Ground-state positivity for the XY model on a triangle

Each site has a spin ½ with Pauli matrices X, Y, Z, and a string is a product of these. Without a trial state, bound ⟨O⟩ from below in every ground state, for
  (a) H = −X₁X₂ − X₁X₃ − X₂X₃ − 2Y₁Y₂ − 2Y₁Y₃ − 2Y₂Y₃
    O = X₂X₃
  (b) H = −X₁X₂ − X₁X₃ − X₂X₃ − Y₁Y₂ − Y₁Y₃ − Y₂Y₃
    O = Y₁Y₂
  (c) H = −2X₁X₂ − 2X₁X₃ − 2X₂X₃ − 3Y₁Y₂ − 3Y₁Y₃ − 3Y₂Y₃
    O = Y₁Y₂

Lower bounds are rounded down. Percentages come from the rounded numbers as printed.

(a) No operator A can lower a ground state's energy E₀, so ⟨A†[H, A]⟩ = ⟨A†(H − E₀)A⟩ ≥ 0. Write Re for the Hermitian part. A commutator with H has mean 0 in any eigenstate. Take
  A₁ = 2Z₂X₃ + 2X₁Z₂ − 4iX₁Y₂X₃ − 6iY₁ − 7iY₃
    [H, A₁] = 8iX₁Y₂X₃ + 8iY₂ − 8Z₂X₃ − 12Z₁X₂ − 8iX₁X₂Y₃ − 8X₁Z₂ + 4Z₁X₃ + 2X₁Z₃ − 8iY₁X₂X₃ − 14X₂Z₃ + 8iY₁Z₂Z₃ + 8iZ₁Z₂Y₃
    Re(A₁†[H, A₁]) = −64 + 192X₁X₂ + 210X₂X₃ − 102X₁X₃ − 64Z₁Z₂ − 40Y₁Y₂ − 60Y₂Y₃ + 32Y₁Y₃ + 8Z₁Z₃ − 68Z₂Z₃
  A₂ = 8Z₃ − iX₂Y₃ − 3iX₁Y₃ − 8Y₁Y₂Z₃ − 3iY₁X₃ + 3iY₂X₃
    [H, A₂] = −8X₁X₂Z₃ + 16iX₁Y₃ + 16iX₂Y₃ − 6Z₁X₂X₃ + 6X₁Z₂X₃ − 8Z₃ + 12Z₁Y₂Y₃ + 6Z₁ + 4Y₁Z₂Y₃ + 10Z₂
    Re(A₂†[H, A₂]) = −128 − 92X₁X₂ + 46X₁X₃ + 158X₂X₃ − 52Z₁Z₂ + 30Z₁Z₃ + 134Z₂Z₃ + 104Y₁Y₂ + 34Y₂Y₃ − 6Y₁Y₃
  i[H, Y₁Z₂X₃]/2 = Z₁Z₂ − Y₁Y₂ + 2X₂X₃ − 2Z₂Z₃, whose mean is 0
  i[H, Y₁X₂Z₃]/2 = Z₁Z₃ − Y₁Y₃ − 2Z₂Z₃ + 2X₂X₃, whose mean is 0
Let W = Re(A₁†[H, A₁]) + 2Re(A₂†[H, A₂]) + 168(i[H, Y₁Z₂X₃]/2) − 68(i[H, Y₁X₂Z₃]/2), and compare it with O term by term:
operator | coefficient in W | in 726·O
X₂X₃ | 210 + 2·158 + 168·2 − 68·2 = 726 | 726
X₁X₂ | 192 + 2·(−92) = 8 | 0
X₁X₃ | −102 + 2·46 = −10 | 0
Z₁Z₂ | −64 + 2·(−52) + 168 = 0 | 0
Y₁Y₂ | −40 + 2·104 + 168·(−1) = 0 | 0
Y₂Y₃ | −60 + 2·34 = 8 | 0
Y₁Y₃ | 32 + 2·(−6) − 68·(−1) = 88 | 0
Z₁Z₃ | 8 + 2·30 − 68 = 0 | 0
Z₂Z₃ | −68 + 2·134 + 168·(−2) − 68·(−2) = 0 | 0
1 | −64 + 2·(−128) = −320 | 0
So 726·O = W + 320 − 8X₁X₂ + 10X₁X₃ − 8Y₂Y₃ − 88Y₁Y₃. As ⟨W⟩ ≥ 0 and no string's mean exceeds 1 in size, ⟨O⟩ ≥ (320 − 8 − 10 − 8 − 88)/726 = 103/363 ≥ 0.2837.

Numerically (uncertified) the least mean is 0.333, of which the bound proves 85%.

(b) Take
  A₁ = 3Y₁Z₂ + 5iX₁ + 3iX₃ + 6iY₁X₂Y₃ + 3Z₂Y₃
    [H, A₁] = −10Z₁Y₂ − 12iX₂ + 2Z₁Y₃ + 6iX₁Y₂Y₃ − 6iZ₁Z₂X₃ − 6iX₁Z₂Z₃ + 6Y₁Z₃ − 6Y₂Z₃ − 12Z₂Y₃ − 12iY₁X₂Y₃ − 12Y₁Z₂ + 6iY₁Y₂X₃
    Re(A₁†[H, A₁]) = −144 − 60X₁X₂ + 212Y₁Y₂ + 36X₁X₃ − 36Z₁Z₂ − 172Y₁Y₃ + 192Y₂Y₃ − 12Z₂Z₃
  A₂ = 8X₂X₃ − 2iY₁Z₂X₃ − 2X₁X₃ + X₁X₂ − 4iY₁X₂Z₃
    [H, A₂] = −12X₂X₃ − 8Z₁Z₃ − 4Z₁Z₂ + 2iZ₁X₂Y₃ + 4Y₁Y₂ + 8Y₁Y₃ + 16iY₁Z₂X₃ + 12Z₂Z₃ + 16iY₁X₂Z₃ − 4iX₁Y₂Z₃ + 2iX₁Z₂Y₃ − 4iZ₁Y₂X₃
    Re(A₂†[H, A₂]) = −192 + 64X₁X₂ + 76Z₁Z₂ + 40X₂X₃ − 12X₁X₃ − 20Z₁Z₃ + 212Y₁Y₂ − 182Y₂Y₃ + 186Y₁Y₃ − 24Z₂Z₃
  i[H, Z₁Y₂X₃]/2 = −Y₁Y₂ + Z₁Z₂ + X₁X₃ − Z₁Z₃, whose mean is 0
  i[H, Y₁Z₂X₃]/2 = Z₁Z₂ − Y₁Y₂ + X₂X₃ − Z₂Z₃, whose mean is 0
Let W = Re(A₁†[H, A₁]) + Re(A₂†[H, A₂]) − 20(i[H, Z₁Y₂X₃]/2) − 36(i[H, Y₁Z₂X₃]/2):
operator | in W | in 480·O
Y₁Y₂ | 212 + 212 − 20·(−1) − 36·(−1) = 480 | 480
X₁X₂ | −60 + 64 = 4 | 0
X₁X₃ | 36 − 12 − 20 = 4 | 0
Z₁Z₂ | −36 + 76 − 20 − 36 = −16 | 0
Y₁Y₃ | −172 + 186 = 14 | 0
Y₂Y₃ | 192 − 182 = 10 | 0
Z₂Z₃ | −12 − 24 − 36·(−1) = 0 | 0
X₂X₃ | 40 − 36 = 4 | 0
Z₁Z₃ | −20 − 20·(−1) = 0 | 0
1 | −144 − 192 = −336 | 0
So 480·O = W + 336 − 4X₁X₂ − 4X₁X₃ + 16Z₁Z₂ − 14Y₁Y₃ − 10Y₂Y₃ − 4X₂X₃. Thus ⟨O⟩ ≥ (336 − 4 − 4 − 16 − 14 − 10 − 4)/480 = 71/120 ≥ 0.5916.

Numerically the least mean is 0.667, of which the bound proves 89%.

(c) Take
  A₁ = 6Z₁ − 3iX₁Y₂ − 7Z₁X₂X₃ − iX₁Y₃ − 11Z₁Y₂Y₃
    [H, A₁] = −4iY₁X₂ − 12Z₂ − 4iY₁X₃ − 4Z₃ − 12X₁Z₂X₃ + 24Z₁ − 4X₁X₂Z₃ + 30iX₁Y₂ + 24Z₁Y₂Y₃ + 30iX₁Y₃
    Re(A₁†[H, A₁]) = −240 + 40X₁X₂ − 60Z₁Z₂ + 8X₁X₃ − 20Z₁Z₃ − 128X₂X₃ + 144Z₂Z₃ + 330Y₁Y₂ − 240Y₂Y₃ + 274Y₁Y₃
  A₂ = Y₁X₂ − iX₁Z₂X₃ + Y₂X₃ − 7iY₁Z₂Y₃ + 5X₂Y₃
    [H, A₂] = −4iZ₁ + 4Y₂X₃ − 4iX₁Z₂X₃ − 4iZ₁X₂X₃ + 32iZ₂ − 20iX₁X₂Z₃ + 6iY₁Y₂Z₃ − 14iZ₃ − 42X₂Y₃ + 36iY₁Z₂Y₃ − 42Y₁X₂ + 4X₁Y₂
    Re(A₂†[H, A₂]) = −496 + 12X₁X₂ + 76X₁X₃ + 510Y₁Y₂ − 32Z₁Z₃ − 28Z₂Z₃ − 470Y₁Y₃ + 496Y₂Y₃
  i[H, Z₁Y₂X₃]/2 = −2Y₁Y₂ + 2Z₁Z₂ + 3X₁X₃ − 3Z₁Z₃, whose mean is 0
  i[H, Y₁Z₂X₃]/2 = 2Z₁Z₂ − 2Y₁Y₂ + 3X₂X₃ − 3Z₂Z₃, whose mean is 0
Let W = 2Re(A₁†[H, A₁]) + Re(A₂†[H, A₂]) − 25(i[H, Z₁Y₂X₃]/2) + 86(i[H, Y₁Z₂X₃]/2):
operator | in W | in 1048·O
Y₁Y₂ | 2·330 + 510 − 25·(−2) + 86·(−2) = 1048 | 1048
X₁X₂ | 2·40 + 12 = 92 | 0
Z₁Z₂ | 2·(−60) − 25·2 + 86·2 = 2 | 0
X₁X₃ | 2·8 + 76 − 25·3 = 17 | 0
Z₁Z₃ | 2·(−20) − 32 − 25·(−3) = 3 | 0
X₂X₃ | 2·(−128) + 86·3 = 2 | 0
Z₂Z₃ | 2·144 − 28 + 86·(−3) = 2 | 0
Y₂Y₃ | 2·(−240) + 496 = 16 | 0
Y₁Y₃ | 2·274 − 470 = 78 | 0
1 | 2·(−240) − 496 = −976 | 0
So 1048·O = W + 976 − 92X₁X₂ − 2Z₁Z₂ − 17X₁X₃ − 3Z₁Z₃ − 2X₂X₃ − 2Z₂Z₃ − 16Y₂Y₃ − 78Y₁Y₃. Thus ⟨O⟩ ≥ (976 − 92 − 2 − 17 − 3 − 2 − 2 − 16 − 78)/1048 = 191/262 ≥ 0.7290.

Numerically the least mean is 0.837, of which the bound proves 87%.